Finite-size gap criteria for a 4-state chain with a matrix-product ground state

On an infinite chain with the states |0⟩, |1⟩, |2⟩, |3⟩, Ω has amplitudes ⋯A(s₁)A(s₂)⋯, where
A(0) = [[2,0,0], [0,0,0], [0,0,0]]
A(1) = [[0,0,3], [0,0,0], [0,0,0]]
A(2) = [[0,1,0], [0,0,0], [1,0,0]]
A(3) = [[0,1,0], [0,0,3], [0,0,0]]
In H = Σhᵢ, each h projects 2 adjacent sites on the kernel of their density matrix in Ω. Bound the bulk gap Δ.

All bounds are rounded outwards (lower ones down, upper ones up). The percentage width comes from the printed bounds, as does the percentage after “at least”, which is rounded down.

The nonzero entries of A(s₁)A(s₂) give the 2-site states that occur in Ω:
(1,1): 4|00⟩ + 3|12⟩
(1,2): 2|02⟩ + 2|03⟩
(1,3): 6|01⟩ + 3|23⟩ + 3|33⟩
(2,1): 3|32⟩
(3,1): 2|20⟩
(3,2): |22⟩ + |23⟩
(3,3): 3|21⟩
They span 7 of 16 dimensions. Products of length 3 span all 3×3 matrices and 4 sites have exactly 9 zero-energy states. So on any longer stretch those differ only by their end indices, and Ω is the infinite chain's only one. The range of h is the orthogonal complement, spanned by these orthogonal vectors (squared norms in brackets):
φ₁ = |10⟩ (1); φ₂ = |11⟩ (1); φ₃ = |13⟩ (1); φ₄ = |30⟩ (1); φ₅ = |31⟩ (1)
φ₆ = 3|00⟩ − 4|12⟩ (25)
φ₇ = |22⟩ − |23⟩ + |33⟩ (3); φ₈ = 3|01⟩ + 2|22⟩ − 2|23⟩ − 4|33⟩ (33)
φ₉ = |02⟩ − |03⟩ (2)

H² is H plus anticommutators, and only those of overlapping terms can be negative. Projectors obey {h₁,h₂} ≥ −c(h₁ + h₂), where c² is the largest eigenvalue x < 1 of h₁h₂. Its distinct blocks with such an x above 0, with the inner products of the unnormalized vectors:
φ₄|1⟩, φ₆|0⟩, φ₇|2⟩, φ₇|3⟩, φ₈|2⟩, φ₈|3⟩ against |0⟩φ₃, |0⟩φ₆, |2⟩φ₇, |3⟩φ₇, |2⟩φ₈, |3⟩φ₈: [[0,0,0,0,0,3], [0,9,0,0,0,0], [0,0,1,0,2,0], [0,0,−2,1,2,−4], [0,−12,2,0,4,0], [3,0,−4,−4,4,16]]; x = 0.858
φ₆|1⟩, φ₉|2⟩, φ₉|3⟩ against |0⟩φ₇, |0⟩φ₈: [[0,9], [1,2], [−2,2]]; 550x² − 579x + 95 = 0; x = 0.849
φ₁|1⟩, φ₃|3⟩, φ₆|2⟩, φ₆|3⟩ against |1⟩φ₇, |1⟩φ₈, |0⟩φ₉: [[0,3,0], [1,−4,0], [−4,−8,3], [4,8,−3]]; (275x − 9)(x − 1)² = 0; x = 9/275
φ₇|0⟩, φ₈|0⟩ against |0⟩φ₁, |2⟩φ₄, |3⟩φ₄: [[0,−1,1], [3,−2,−4]]; (11x − 6)(x − 1) = 0; x = 6/11
φ₉|0⟩ against |0⟩φ₄: [[−1]]; 2x − 1 = 0; x = 1/2
So c ≤ 0.927: H² ≥ (1 − 2c)H has coefficient −0.854 and fails.

Finite-size criteria. Let εₘ be the least nonzero level of m consecutive terms. Here ε₅ ≥ 0.0762, so for weights wⱼ the translates of (Σwⱼhⱼ)² sum to at least ε₅(Σwⱼ)²H/5, by Cauchy–Schwarz. That sum counts the products of terms n apart with weight qₙ = Σwⱼwⱼ₊ₙ. Compared with q₁H², it lacks only products of commuting terms, which are ≥ 0, and h² = h bounds its excess.
Knabe's flat weights: w = (1, 1, 1, 1, 1), q = (5, 4, 3, 2, 1), so 4H² + H ≥ (5²/5)·0.0762H, which is empty unless ε₅ > 1/5.
Gosset and Mozgunov's j(m + 1 − j): w = (5, 8, 9, 8, 5), q = (259, 224, 154, 80, 25), so 224H² + 35H ≥ (35²/5)·0.0762H, which is empty unless ε₅ > 1/7.

The transfer map E(X) = ΣA(s)XA(s)ᵀ is [[4,2,9], [0,0,9], [1,0,0]] on X₁₁,X₂₂,X₃₃ and [[0,3,0], [0,0,0], [1,0,0]] on X₁₂,X₂₃,X₃₁ (likewise transposed). From x⁶(x − 6)(x² + 2x + 3) = 0 its top eigenvalue is λ = 6, with left eigenvector L = diag(3, 1, 6) and right R = diag(12, 3, 2). The next in modulus is 1.732e^(±0.70πi), so the correlation length is 0.805.

Upper bound. Superpose, with phases zˣ = e^(ikx), the states in which site x has B in place of A, where B(0) = 0, B(1) = 0, B(2) = e₁₃ + 4e₂₁, B(3) = 4e₁₃ + e₂₁ in matrix units eᵢⱼ. A term of H feels only the copies with B under it, and each φ with N ≠ 0 contributes:
φ | N = ⟨φ|BA + zAB⟩ | tr(N†LNR)/‖φ‖²
φ₄ | 2e₂₁ | 48
φ₅ | 3e₂₃ | 18
φ₇ | (1+4z)e₁₁ + e₂₂ − 3ze₃₃ | 241 + 96 cos k
φ₈ | (2+2z)e₁₁ − 4e₂₂ − 6ze₃₃ | 256/11 + (96/11) cos k
φ₉ | −6ze₁₃ | 108
The sum 4821/11 + (1152/11) cos k, over λ²tr(LR) = 1836, is the energy per site: 181/612 at k = 0. Copies 0,1,2,3 sites apart overlap by 1, 20/51, 1/153, 1/153, and the Fourier sum of all overlaps is the squared norm per site, 277/153. So Δ ≤ 0.164. The single mode Σₓe^(ikx)(Oₓ − ⟨O⟩)Ω with O = |2⟩⟨2| and k = π gives 0.383. Optimizing B on 1, 2, 3 sites (27, 108, 432 parameters, 0.7 s) gives Δ ≤ 0.159, 0.1336, 0.1328 at k = 0.

The lower bounds from each length follow, but no length makes a finite-size criterion positive. A semidefinite program also finds a γ for which H² − γH splits into positive m-term pieces and positive distant products, so Δ ≥ γ.
m | largest matrix | εₘ ≥ | unknowns in the program | γ | seconds
2 | 14 | 0.0738 | 10 | fails (≈ −0.56) | 0.04
3 | 37 | 0.0736 | 148 | 0.0962 | 0.3
4 | 112 | 0.0762 | 1837 | 0.1293 | 4
5 | 402 | 0.0762 | – | not run | 0.5

So 0.1293 ≤ Δ ≤ 0.1328, a width of 2.6% of the upper bound. The level ε₅ ≤ 0.0763, with ≈0, ≈0, 1, 50, 49% of its energy on successive terms, lies at least 40% below Δ: the ends put it inside the bulk gap.

Multiplying A(3) by t and rebuilding h gives these brackets, from γ on 4 terms and B on 2 sites:
t | correlation length | Δ
1/3 | 0.756 | 0.0251 to 0.0464
1/2 | 0.675 | 0.0769 to 0.0842
1 | 0.805 | 0.129 to 0.134
2 | 1.94 | 0.00794 to 0.0423
3 | 3.58 | 0 to 0.00626
So t = 1 has a larger gap than t = 1/2, despite its longer correlation length.